Heat-bath dynamics of the ferromagnetic Ising chain in a field

Each site of an infinite chain has a spin + or −. A configuration's weight has a factor 2 for each pair of equal neighbours and 4 for each + spin. At rate 1 each site is redrawn given all the others. Bound the generator's gap Δ in equilibrium.

All bounds are rounded outwards (lower ones down, upper ones up). The percentage width comes from the printed bounds.

Minus the generator is H = Σhᵢ, with projectors hᵢ = 1 − (conditional average over site i). In each context, with a dot for that site, the odds of +:− are
16:1 in +·+
4:1 in +·− −·+
1:1 in −·−

Path coupling gives Δ ≥ κ if a one-site difference between two copies always heals faster, by κ, than it spreads. It spreads to a neighbour at the difference of that neighbour's two flip rates. The worst contexts, one for each net rate:
context | healing rate | spreading rates at offsets −1,1 | net
++·++ | 1 | 12/85, 12/85 | 61/85
++·+− | 1 | 12/85, 3/10 | 19/34
−+·+− | 1 | 3/10, 3/10 | 2/5
So Δ ≥ 2/5.

On 2 free sites (in parentheses) between fixed ones, the nonzero blocks of H are
+(++,+−,−+,−−)+: [[10,−5,−5,0], [−80,97,0,−17], [−80,0,97,−17], [0,−68,−68,136]]/85, eigenvalues 0, 73/85, 97/85, 2
+(++,+−,−+,−−)− (and 1 more with this spectrum): [[44,−34,−10,0], [−136,170,0,−34], [−160,0,245,−85], [0,−136,−85,221]]/170, characteristic polynomial x(x − 2)(425x² − 850x + 407), eigenvalues 0, (85 − 3√34)/85, (85 + 3√34)/85, 2
−(++,+−,−+,−−)−: [[4,−2,−2,0], [−8,13,0,−5], [−8,0,13,−5], [0,−5,−5,10]]/10, eigenvalues 0, 7/10, 13/10, 2

On 3 free sites, the slowest blocks of H are
+(+++,++−,+−+,+−−,−++,−+−,−−+,−−−)− (and 1 more with this spectrum): [[54,−34,−10,0,−10,0,0,0], [−136,180,0,−34,0,−10,0,0], [−160,0,279,−85,0,0,−34,0], [0,−136,−85,255,0,0,0,−34], [−160,0,0,0,228,−34,−34,0], [0,−160,0,0,−136,381,0,−85], [0,0,−136,0,−136,0,357,−85], [0,0,0,−136,0,−85,−85,306]]/170, eigenvalues 0, 0.728, 1, 1.26, 1.67, …
−(+++,++−,+−+,+−−,−++,−+−,−−+,−−−)−: [[78,−34,−10,0,−34,0,0,0], [−136,204,0,−34,0,−34,0,0], [−160,0,330,−85,0,0,−85,0], [0,−136,−85,306,0,0,0,−85], [−136,0,0,0,204,−34,−34,0], [0,−136,0,0,−136,357,0,−85], [0,0,−85,0,−136,0,306,−85], [0,0,0,−85,0,−85,−85,255]]/170, eigenvalues 0, 0.662, 1, 1.31, 1.65, …

A short certificate, checked exactly, is M = {h₁,h₂} + ΣᵢΣ_P aᵢ(P) Pᵢ ≥ 0, where h = ΣP, with one projector P for each context:
context | a₁, a₂ | 1 − Σa
+·+, −·− | 0.2, 0.22 | 0.58
+·− | 0.05, 0.37 | 0.58
−·+ | 0.4, 0.02 | 0.58
The anticommutators have total weight 1 at distance 1, as in H², and farther terms commute and have products ≥ 0. So the translates of M add up to at most H² − 0.58H, and Δ ≥ 0.58.

The transfer matrix on +, − is [[8,1], [4,2]]. From x² − 10x + 12 = 0 its top eigenvalue is 5 + √13, with left vector (1, 0.1514) and right (1, 0.6056). Unrounded, these give P(++) = 0.852, P(+−) = 0.064, P(−+) = 0.064, P(−−) = 0.020.

Upper bounds. A test function Σₓe^(ikx)uₓ gives Δ ≤ f/S, its Dirichlet form over its variance, per site. Below, [w] is 1 where the string w occurs and 0 elsewhere. For u = spin at k = 0, f sums probability × rate × |change|² over one direction of each move that contributes: +(−→+)+ 0.04948 × 16/17 × 4; +(−→+)− 0.01498 × 4/5 × 4; −(−→+)+ 0.01498 × 4/5 × 4; −(−→+)− 0.004536 × 1/2 × 4. S is the Fourier sum of the covariances at all distances, and both come from unrounded values. The best few distinct bounds from each length of string, with k the best multiple of π/2 or π/3 for each u:
u | mean | covariance at distance 0, 1, … | k | S | f | Δ ≤
spin | 0.832 | 0.308, 0.0499, 0.00808 | 0 | 0.4267 | 0.2912 | 0.683
[++] | 0.852 | 0.126, 0.0665, 0.0108 | 0 | 0.2851 | 0.2102 | 0.738
[+−] | 0.0645 | 0.0603, −0.00415, −0.000673 | 0 | 0.05039 | 0.04884 | 0.970
[+++] | 0.792 | 0.165, 0.109, 0.0575 | 0 | 0.521 | 0.409 | 0.786
[++−] | 0.0599 | 0.0563, −0.00359, −0.00359 | 0 | 0.0406 | 0.0422 | 1.04
[++++] | 0.736 | 0.194, 0.143, 0.0944, 0.0497 | 0 | 0.7867 | 0.6485 | 0.825
Optimizing u on 2, 3, 4, 7, 9 sites (2, 4, 8, 64, 256 parameters, 0.7 s) gives Δ ≤ 0.6823, 0.68053, 0.680382, 0.680371, 0.680371 at k = 0.

Lower bounds. Let εₘ be the least nonzero level of m consecutive terms with the worst fixed boundary. Terms more than 1 apart commute, so their products are ≥ 0, and ‖h‖ ≤ 1. Squaring the block and adding its translates, as Knabe did, then gives Δ ≥ (mεₘ − 1)/(m − 1). Gosset and Mozgunov's weights j(m + 1 − j) on the terms give (75/77)(ε₈ − 1/15) at m = 8. More flexibly, a semidefinite program makes Σᵢⱼhᵢhⱼ/(m − |i − j|) − γΣhᵢ/m + Y⊗1 − 1⊗Y ≥ 0 on the block, where Y acts on the excited states of m − 1 terms, within each class of strings that they connect. Over all translates Y cancels and only distant products are missing, so H² ≥ γH and Δ ≥ γ.
m | largest matrix | εₘ ≥ | that boundary | Knabe | Gosset–Mozgunov | unknowns in Y | γ | seconds
2 | 4 | 7/10 | −…− | 2/5 | 2/5 | 4 | 0.592 | 0.02
3 | 8 | 0.6622 | −…− | 0.4933 | 0.503 | 24 | 0.6718 | 0.02
4 | 16 | 0.6627 | −…− | 0.550 | 0.550 | 112 | 0.67951 | 0.04
5 | 32 | 0.6667 | −…− | 0.583 | 0.572 | 480 | 0.680296 | 0.2
6 | 64 | 0.6697 | −…− | 0.603 | 0.583 | 1984 | 0.680361 | 3
7 | 128 | 0.6716 | −…− | 0.616 | 0.588 | – | not run | 0.02
8 | 256 | 0.6729 | −…− | 0.626 | 0.590 | – | not run | 0.2

What mattered at m = 6. Each version of that inequality is limited by a worst block state (uncertified), whose products at distance 0, 1, … add up to about the best γ, in units of its energy. With Y = 0 it has 8, 20, 22, 22, 20, 8% of its energy on successive terms, whereas Y forces equal shares.
version | % of its energy in the leading contexts | products by distance | γ
Y = 0 | +·+: 41, +·−: 25, −·+: 25, −·−: 9 | 1.000, −0.400, 0.005, 0.0003, ≈0, ≈0 | 0.605
no products beyond distance 1 | +·+: 34, +·−: 26, −·+: 26, −·−: 14 | 1.000, −0.386 | 0.613
full | +·+: 60.8, +·−: 17.7, −·+: 17.7, −·−: 3.8 | 1.000, −0.324, 0.004, 0.0003, ≈0, ≈0 | 0.680361

So 0.680361 ≤ Δ ≤ 0.680371, a width of 0.0015% of the upper bound.